Counting the levels of an attractive power law

In the continuum in three dimensions, H = −∇² + V(r) (ħ = 1, mass ½), with V(r) = −1/√r. For E = −0.11, −0.13 and −0.17, limit the number N(ℓ) of levels below E with angular momentum ℓ, and the total Σ(2ℓ + 1)N(ℓ).

Limits and their constants are rounded outwards to the digits shown (lower ones down, upper ones up), before being turned into whole counts. The tables' limits and the percentages come from the printed numbers.

In t = ln r, N(ℓ) counts the levels of −d²/dt² − q below −λ², where λ = ℓ + ½ and q = r²(E − V). At E = −0.11, q = r^(3/2) − 0.11r², which peaks at r ≈ 46 and vanishes at 82.6. As q ≤ 79.25 ≤ 9.5², only ℓ ≤ 8 can count (Hardy). Each nodal interval needs its own share of ∫q₊^p dt, where q₊ = max(q, 0) (Bargmann for p = 1, otherwise Glaser–Martin–Grosse–Thirring):
∫q₊ dt ≈ 125.22, times 1/2, gives N ≤ 62.61/λ
∫q₊² dt ≈ 6719.9, times 3/16, gives N ≤ 1260/λ³
∫q₊⁴ dt ≈ 2.9179×10⁷, times 945/8192, gives N ≤ 3366000/λ⁷
∫√q₊ dt ≈ 21.528, times 2/π, gives N ≤ 13.71, as V is monotonic (Calogero–Cohn)
Solvable wells in t, with y ∝ r^b, give both limits. Morse's c + A(2y − y²) has ⌈(√A − √(λ² − c))/|b| − ½⌉ levels. Pöschl and Teller's c + Ay/(1 + y)² has ⌈(√(A + b²/4) − 2√(λ² − c))/b − ½⌉ levels. A negative count means none. Interval arithmetic proves:
(a) Aimed at ℓ = 0, y = (r/46)^(5/4) allows q ≥ −0.89 + 77(2y − y²), so N ≥ ⌈6.519 − 4√(λ² + 0.89)/5⌉.
(b) Aimed at ℓ = 6, y = (r/42)³ allows q ≤ 24.87 + 236y/(1 + y)², so N ≤ ⌈4.646 − 2√(λ² − 24.87)/3⌉ for λ² > 24.87.
(c) Aimed at ℓ = 0, y = r/46 allows q ≤ 81(2y − y²), so N ≤ ⌈8.500 − λ⌉.
The table has the three integral limits that depend on λ, which are to be rounded down, and the lettered ones, which are to be rounded up. Then come the range that all the limits prove, Calogero and Cohn's included, and the true N from a validated node count.
ℓ | p=1 | p=2 | p=4 | (a) | (b) | (c) | proved | N
0 | 125.3 | 10100 | 431000000 | 5.66 | none | 8.00 | 6–8 | 7
1 | 41.8 | 374 | 198000 | 5.10 | none | 7.00 | 6–7 | 6
2 | 25.1 | 80.7 | 5520 | 4.38 | none | 6.00 | 5–6 | 5
3 | 17.9 | 29.4 | 524 | 3.61 | none | 5.00 | 4–5 | 4
4 | 13.92 | 13.9 | 90.1 | 2.84 | none | 4.00 | 3–4 | 4
5 | 11.4 | 7.58 | 22.2 | 2.05 | 3.10 | 3.00 | 3 | 3
6 | 9.64 | 4.59 | 6.87 | 1.26 | 1.87 | 2.00 | 2 | 2
7 | 8.35 | 2.99 | 2.53 | 0.47 | 0.92 | 1.00 | 1 | 1
8 | 7.37 | 2.06 | 1.05 | −0.33 | 0.06 | 0.00 | 0 | 0
The total, 188, is bracketed by 6 + 18 + 25 + 28 + 27 + 33 + 26 + 15 = 178 and 8 + 21 + 30 + 35 + 36 + 33 + 26 + 15 = 204. For ℓ ≤ 8, Bargmann alone allows 1086, and all the integrals 501. Numerically, as λ rises from ½, N drops at λ ≈ 0.52, 1.90, 3.23, 4.53, 5.80, 7.05 and 8.29. These have Σλ ≈ 31.32 and Σλ³ ≈ 1249, which are 50% and 99% of their Lieb–Thirring limits, 62.61 and 1260.

At E = −0.13, q = r^(3/2) − 0.13r², which peaks at r ≈ 33 and vanishes at 59.2. As q ≤ 48.01 ≤ 7.5², only ℓ ≤ 6 can count. The integrals are about 75.861, 2466.4, 3930600 and 16.756, so N ≤ 37.94/λ, 462.5/λ³, 453500/λ⁷ and 10.67.
(a) Aimed at ℓ = 0, y = (r/33)^(5/4) allows q ≥ −0.57 + 47(2y − y²), so N ≥ ⌈4.984 − 4√(λ² + 0.57)/5⌉.
(b) Aimed at ℓ = 0, y = r/33 allows q ≤ 0.02 + 48(2y − y²), so N ≤ ⌈6.429 − √(λ² − 0.02)⌉.
ℓ | p=1 | p=2 | p=4 | (a) | (b) | proved | N
0 | 75.9 | 3700 | 58100000 | 4.25 | 5.95 | 5–6 | 5
1 | 25.3 | 138 | 26600 | 3.64 | 4.94 | 4–5 | 4
2 | 15.2 | 29.6 | 744 | 2.89 | 3.94 | 3–4 | 4
3 | 10.9 | 10.8 | 70.5 | 2.11 | 2.94 | 3 | 3
4 | 8.44 | 5.08 | 12.2 | 1.33 | 1.94 | 2 | 2
5 | 6.90 | 2.78 | 2.98 | 0.54 | 0.94 | 1 | 1
6 | 5.84 | 1.69 | 0.93 | −0.26 | −0.06 | 0 | 0
The total, 87, is bracketed by 5 + 12 + 15 + 21 + 18 + 11 = 82 and 6 + 15 + 20 + 21 + 18 + 11 = 91.

At E = −0.17, q = r^(3/2) − 0.17r², which peaks at r ≈ 19 and vanishes at 34.6. As q ≤ 21.47 ≤ 5.5², only ℓ ≤ 4 can count. The integrals are about 33.924, 493.20, 157180 and 11.205, so N ≤ 16.97/λ, 92.48/λ³, 18140/λ⁷ and 7.14.
(a) Aimed at ℓ = 0, y = (r/19)^(5/4) allows q ≥ −0.31 + 21(2y − y²), so N ≥ ⌈3.166 − 4√(λ² + 0.31)/5⌉.
(b) Aimed at ℓ = 3, y = (r/18)³ allows q ≤ 7.33 + 60y/(1 + y)², so N ≤ ⌈2.130 − 2√(λ² − 7.33)/3⌉ for λ² > 7.33.
(c) Aimed at ℓ = 0, y = r/19 allows q ≤ 22(2y − y²), so N ≤ ⌈4.191 − λ⌉.
ℓ | p=1 | p=2 | p=4 | (a) | (b) | (c) | proved | N
0 | 33.94 | 740 | 2330000 | 2.56 | none | 3.70 | 3–4 | 3
1 | 11.4 | 27.5 | 1070 | 1.88 | none | 2.70 | 2–3 | 2
2 | 6.79 | 5.92 | 29.8 | 1.11 | none | 1.70 | 2 | 2
3 | 4.85 | 2.16 | 2.82 | 0.33 | 0.66 | 0.70 | 1 | 1
4 | 3.78 | 1.02 | 0.49 | −0.47 | −0.26 | −0.30 | 0 | 0
The total, 26, is bracketed by 3 + 6 + 10 + 7 = 26 and 4 + 9 + 10 + 7 = 30.